He₂³⁺ at a bond length of 2, lowest πu state: a short moment bootstrap, with its complete proof

An electron moves around two fixed nuclei on the z axis: A, of charge 2, at z = −1, and B, of charge 2, at z = 1. Its distances are a from A and b from B. E is the lowest level with angular momentum 1 about the z axis. In atomic units, without the constant Coulomb energy between A and B,
  H = −∇²/2 + V, with V = −2/a − 2/b.
A large variational calculation gives a computed E, which guides the searches but is not used in the proofs. The task is to bound E from both sides without a basis set, by a proof that can be checked by hand.

Use the prolate spheroidal coordinates λ = (a + b)/2 and μ = (a − b)/2, and let p = λ² − μ², so that λ ≥ 1, −1 ≤ μ ≤ 1 and V = −4λ/p. The lowest state is unique and has no nodes beyond those that its symmetry forces, so it is χ times a function of λ and μ that is even in μ, where χ = x + iy. As ∇²χ = 0, ∇²(χf) = χΔf, where Δf = ∇²f + 2∇χ·∇f/χ. Then
  |∇λ|² = (λ² − 1)/p, |∇μ|² = (1 − μ²)/p, ∇λ·∇μ = 0, Δλ = 4λ/p, Δμ = −4μ/p.

Let ψ be the lowest state, ⟨X⟩ the mean of X with weight |ψ|², and g = ∇ ln(ψ/χ). For any function f, ⟨f(H − E)⟩ = 0, which after integrating by parts reads
  ⟨f|g|²/2 + f(V − E) − Δf/4⟩ = 0.
For any vector field Y, integrating by parts gives
  ⟨Y·g + div Y/2⟩ = 0,
where div includes the weight |χ|², so that div(h∇v) = ∇h·∇v + hΔv. Here Y and ∇f must stay bounded near the charges, have no jumps, and grow at most like a power, so that no boundary term is left. The bootstrap keeps a few of these identities, forgets that they come from a wave function, and allows any probability distribution of the configuration and of g that satisfies them. The bound is the lowest energy of any allowed distribution. An identity that this distribution already satisfies can't improve it alone. One that it violates may not either, if other distributions tie with it. To prove a bound, add the identities with multipliers, so that f and Y become sums. Completing the square in g gives
  ⟨f(V − E) − Δf/4 + div Y/2 − |Y|²/(2f)⟩ ≤ 0, provided that f ≥ 0.
So if the function in these brackets is nowhere negative with E₀ in place of E, then (E − E₀)⟨f⟩ ≥ 0, and E ≥ E₀. “Proved” means that this was verified rigorously for all configurations by Bernstein subdivision. Proved bounds are rounded outwards, the window comes from the printed bounds, and its percentage is rounded up. Limits are for ε → 0⁺, and a vanishing probability can still add to a mean that is large there. The distributions are rounded, so they meet even the kept identities only to within about 3% of their terms.

Each round scans a list of 8 simple identities for single additions, taking each f with its matching Y. It also looks for groups, by adding all the identities up to some degree and, if they gain, dropping the least useful in turn. It sets aside additions that gain too little, are numerically doubtful, or would make more than 8 identities in all. Of the rest it keeps the one with the largest estimate of ln(old gap/new gap)/(n + 1), even if another has a better bound. Here n is the number of identities added, and the gap is to the computed E. Any other additions shown are picked afterwards, and only if their bounds are worse and don't nearly tie. The tests on the distributions also come afterwards, and play no part in the choice.

Start with (1) and (2):
  (1) f = 1: ⟨|g|²⟩/2 − 4⟨λ/p⟩ − E = 0.
  (2) Y = ∇λ: ⟨∇λ·g⟩ + 2⟨λ/p⟩ = 0.
With f = 1 and Y = 2∇λ, E ≥ −2 is proved.
The allowed distribution with the lowest energy is about this one (computed), which no wave function has:
  probability 1 at λ = 3, μ = 1 (on the axis, 2.0 from B), with g = −2∇λ
  probability 1.3ε at λ = 1 + ε, μ = 1 (at B), with g = −2∇λ

Round 1. Some of the candidate identities, tested on this distribution with E = −2:
  (3) f = μ²: ⟨μ²|g|²⟩/2 − ⟨1/p⟩/2 + 5⟨μ²/p⟩/2 − 4⟨λμ²/p⟩ − E⟨μ²⟩ = 0.
    Here the left side is 2.00 − 0.39 + 1.94 − 4.10 + 2.00 ≈ 1.45.
  (4) Y = μ²∇λ: ⟨μ²∇λ·g⟩ + 2⟨λμ²/p⟩ = 0.
    Here the left side is −2.00 + 2.05 ≈ 0.05.
  (5) f = λ²: ⟨λ²|g|²⟩/2 + ⟨1/p⟩/2 − 5⟨λ²/p⟩/2 − 4⟨λ³/p⟩ − E⟨λ²⟩ = 0.
    Here the left side is 18.0 + 0.4 − 4.4 − 16.1 + 18.0 ≈ 15.9.
  (6) Y = λ²∇λ: ⟨λ²∇λ·g⟩ + 3⟨λ³/p⟩ − ⟨λ/p⟩ = 0.
    Here the left side is −18.0 + 12.1 − 1.0 ≈ −6.9.
  (7) f = λ: ⟨λ|g|²⟩/2 − ⟨λ/p⟩ − 4⟨λ²/p⟩ − E⟨λ⟩ = 0.
    Here the left side is 6.00 − 1.03 − 7.10 + 6.00 ≈ 3.87.
  (8) Y = λ∇λ: ⟨λ∇λ·g⟩ + 5⟨λ²/p⟩/2 − ⟨1/p⟩/2 = 0.
    Here the left side is −6.00 + 4.44 − 0.39 ≈ −1.95.
Adding identities to those kept so far would give (computed):
  (3) and (4): E ≥ −1.48
  (5) and (6): no gain (meaning under about 1% of what is left to gain)
  (7) and (8): no gain
Keep (3) and (4). Leaving one of them out would give, for example (computed):
  (3) alone: no gain
  (4) alone: no gain
With none left out, the optimum is near f = 1 + 0.981μ² and Y = (1.58 + 1.55μ²)∇λ.
The search goes on, and adds identities in one more round. A short proof is then sought for each round in turn, from the last back, and this is the latest round that gives one. The best bound proved along the way, by Bernstein subdivision, is E ≥ −1.467, with f = 1 − 0.074λ + 0.01λ² + 0.89μ² and Y = (1.395 + 1.4μ²)∇λ.

For a short proof, settle for E₀ = −1.49. Try larger and larger scales for the multipliers, rounding them to whole numbers one at a time and optimizing the rest again. The shortest proof found has f = 5 + 5μ² and Y = (8 + 8μ²)∇λ. Then
  Δf = 10(1 − 5μ²)/p
  div Y = 32(λ + λμ²)/p
  |Y|² = (8 + 8μ²)²(λ² − 1)/p
  U = f(V − E₀) − Δf/4 + div Y/2 = (2.5(5μ² − 1) − 4λ(1 + μ²) + 7.45p(1 + μ²))/p
No term of f is negative, so it remains to show that 2fU ≥ |Y|². Multiply by D = 10(λ² − μ²), which is positive:
  2DU = −50 − 80λ + 149λ² + 101μ² − 80λμ² + 149λ²μ² − 149μ⁴
  D|Y|² = −640 + 640λ² − 1280μ² + 1280λ²μ² − 640μ⁴ + 640λ²μ⁴
  N = D(2fU − |Y|²) = 390 − 400λ + 105λ² + 1535μ² − 800λμ² + 210λ²μ² + 400μ⁴ − 400λμ⁴ + 105λ²μ⁴ − 745μ⁶
N/(Df²) is lowest near λ = 2, μ = 0, so try simple squares, including some that are small there, along with factors that can't be negative in any configuration, and choose among them by linear programming:
  N = 95(1 + 2μ² + μ⁴)(2 − λ)² + 5μ²(1 − μ²)(147 + 149μ²) + 10(1 + 2μ² + μ⁴)(λ − 1)² + 20μ²
In the final forms, every term is a product of squares and of factors that are nonnegative in the allowed ranges, so N ≥ 0 everywhere, and E ≥ −1.49.

For an upper bound, try ψ = χP exp(−S), with S = αλ and P a polynomial. With the parameters optimized (computed), a constant polynomial gives −1.3966.
For one more term in it, seven candidates are tried. The best, and a few of those that do clearly worse, would give:
  λ²μ²: −1.3998
  λ²: −1.3969
  λμ²: −1.4022
  λ: −1.3970
  μ²: −1.4030
Keep μ².

Take S = 14λ/9 and P = 3 + μ². By the variational principle E ≤ ⟨WP² + |∇P|²/2⟩/⟨P²⟩, where ⟨X⟩ is now the mean of X with weight |χ|² exp(−2S). Here
  W = V + ΔS/2 − |∇S|²/2 = 2(49 − 36λ − 49λ²)/(81p)
  P² = 9 + 6μ² + μ⁴
  |∇P|²/2 = 2(μ² − μ⁴)/p
The volume element times |χ|² is proportional to (1 − μ²)(λ² − 1)(λ² − μ²), with μ from 0 to 1 and λ from 1 to ∞. Every integrand is then a polynomial times exp(−kλ), and the integrals Aₙ of λⁿ exp(−kλ) obey Aₙ = A₀ + nAₙ₋₁/k. This gives ⟨1/p⟩ ≈ 0.3319, ⟨λ/p⟩ ≈ 0.5712, ⟨λ²/p⟩ ≈ 1.066, ⟨μ²/p⟩ ≈ 0.06638, ⟨λμ²/p⟩ ≈ 0.1142, ⟨μ²⟩ ≈ 0.1848, ⟨λ²μ²/p⟩ ≈ 0.2133, ⟨μ⁴/p⟩ ≈ 0.02845, ⟨λμ⁴/p⟩ ≈ 0.04896, ⟨μ⁴⟩ ≈ 0.07560 and ⟨λ²μ⁴/p⟩ ≈ 0.09140.
With the exact means, ⟨P²⟩ ≈ 10.1846 and ⟨WP² + |∇P|²/2⟩ ≈ −14.2870, which proves E ≤ −1.4028.

Together, −1.49 ≤ E ≤ −1.4028, a window of 0.0872. The continuum for this symmetry starts at 0, so the state is bound, and the window is at most 6.3% of its binding energy.